Bounds on the spin states of an octahedral d⁷ complex

The cluster has seven orbitals and 11 electrons, with model parameters in eV:
- ion A: orbitals xz, yz, xy, z² and x²−y² at ε = −27.8, with z² and x²−y² raised by 1.5; U = 6, J = 0.8
- ligand L: orbitals z² and x²−y² at ε = 0; no interaction
Each atom has Σ εᵢnᵢ + U Σ nᵢ↑nᵢ↓, plus Kanamori's (U − 5J/2)nᵢnⱼ − 2J Sᵢ·Sⱼ + J(c†ᵢ↑c†ᵢ↓cⱼ↓cⱼ↑ + h.c.) for each pair of its orbitals. The hopping −t Σσ (c†ᵢσ cⱼσ + h.c.) has t = 2.55 for A(z²)–L(z²) and A(x²−y²)–L(x²−y²). Ligand orbitals are named after the d orbitals whose symmetry they share.

E(S) is this finite model's lowest energy with total spin S, measured from −104.8 eV, the rounded minimum without hopping. Which spin is lowest, and how much of the Hilbert space does a proof need?

Bounds are rounded outwards (lower ones down, upper ones up, after a tiny safety margin that can shift even round values). Unless stated otherwise, differences and percentages come from the printed numbers.

Write n(s) for an atom with n electrons and spin s. The atomic multiplets used below are
- A: 7(3/2) at −104.8; 7(1/2) at −103.485, −100.9 and −98.115; 8(1) at −101.8 and −100.3; 8(0) at −100.2, −99.429, −97.2 and −93.971; 9(1/2) at −93.7 and −92.2; 10(0) at −82
- L: 0 for any filling

Sort the states of spin S into classes by the multiplet on each atom. If a state's parts have lengths xₖ, then ⟨H⟩ ≥ Σ fₖxₖ² − 2Σ τₖₗxₖxₗ, where fₖ is class k's atomic energy and τₖₗ, for l < k, is the norm of the hopping between two classes. So this comparison matrix's lowest eigenvalue bounds E(S) from below. H also conserves the parity of the electron count in each of {A(z²), L(z²)}, {A(x²−y²), L(x²−y²)}, A(xz), A(yz) and A(xy), so each parity sector can have its own matrix, and E(S) is at least the least of their bounds. Numerically a lowest state lies in (odd, even, even, even, even) for S = 1/2 and (odd, odd, odd, even, even) for S = 3/2. There the matrix has 11 classes for S = 1/2 and three classes for S = 3/2.

class | A L | f | τ to earlier rows, S = 1/2 | τ to earlier rows, S = 3/2 | x² at the bound, S = 1/2 | true weight
1 | 7(3/2) 4(0) | 0 | no such state | – | – | –
2 | 7(1/2) 4(0) | 1.315 | – | no such state | 0.423 | 0.481
3 | 8(1) 3(1/2) | 3 | 3.01 to 2 | no such state | 0.272 | 0.288
4 | 7(1/2) 4(0) | 3.9 | – | no such state | <10⁻⁵ | <10⁻⁵
5 | 8(1) 3(1/2) | 4.5 | no such state | 3.61 to 1 | – | –
6 | 8(0) 3(1/2) | 4.6 | 2.46 to 2 | no such state | 0.134 | 0.113
7 | 8(0) 3(1/2) | 5.371 | 1.87 to 2 | no such state | 0.062 | 0.045
8 | 7(1/2) 4(0) | 6.685 | 0.836 to 3, 0.683 to 6, 0.513 to 7 | no such state | 0.009 | 0.004
9 | 8(0) 3(1/2) | 7.6 | 2.55 to 4 | no such state | <10⁻⁵ | <10⁻⁵
10 | 8(0) 3(1/2) | 10.829 | 0.0483 to 2, 2.45 to 8 | no such state | 0.002 | 0.0008
11 | 9(1/2) 2(0) | 11.1 | 3.83 to 3, 2.55 to 6, 2.03 to 7, 0.861 to 10 | no such state | 0.064 | 0.038
12 | 9(1/2) 2(1) | 11.1 | 1.27 to 3, 3.12 to 6, 2.03 to 7, 0.861 to 10 | no such state | 0.031 | 0.028
13 | 9(1/2) 2(1) | 12.6 | no such state | 3.61 to 5 | – | –
14 | 10(0) 1(1/2) | 22.8 | 3.12 to 11, 3.12 to 12 | no such state | 0.003 | 0.002

With their entries unrounded, the matrices' lowest eigenvalues are at least −3.201 and −2.225. Next, keep all states below a cut in f. Alone they give an upper bound. Keeping their coupling to the rest, whose own block is replaced by floors from its comparison matrix, gives a lower bound. For S = 1/2 the cuts keep 0, 11, 55, 88 and 110 of 112 states. The last row is a verified diagonalization, and the others took 0.2 s in all.

method | E(1/2) | E(3/2)
classes by charge alone | ≥ −3.220 | ≥ −2.721
classes by multiplet | ≥ −3.201 | ≥ −2.225
classes by multiplet and parity | ≥ −3.201 | ≥ −2.225
cut at 1 eV | ≥ −3.201 | [−2.225, 0.001]
cut at 3 eV | [−3.201, 1.315] | [−2.225, 0.001]
cut at 6 eV | [−3.201, −1.925] | [−2.225, −2.000]
cut at 10 eV | [−2.873, −1.955] | [−2.225, −2.000]
cut at 16 eV | [−2.777, −2.729] | [−2.225, −2.224]
all states | [−2.7768, −2.7767] | [−2.2243, −2.2242]

For S = 1/2 the multiplet bound in the sector shown misses the last row's upper end by 0.4243 eV, or 15% of |E(1/2)|, which measures the gain from hopping. Making the true state's couplings between classes all negative accounts for 8% of the unrounded slack; that part is interference around loops of classes. The ground state is a doublet, and the quartet is 552.4 to 552.6 meV higher. Given its upper bound, the rows down to classes by charge alone already exclude the other spin shown.

With every hopping scaled, the bound by multiplet and parity and a numerical eigenvector give these brackets.

factor | E(1/2) | E(3/2) | width/|E(1/2)|
0.25 | [0.8628, 0.8721] | [−0.17622, −0.17621] | –
0.5 | [−0.201, −0.121] | [−0.66134, −0.66133] | 66%
1.5 | [−6.774, −5.867] | [−4.20316, −4.20315] | 15%
2 | [−10.615, −9.187] | [−6.38595, −6.38594] | 16%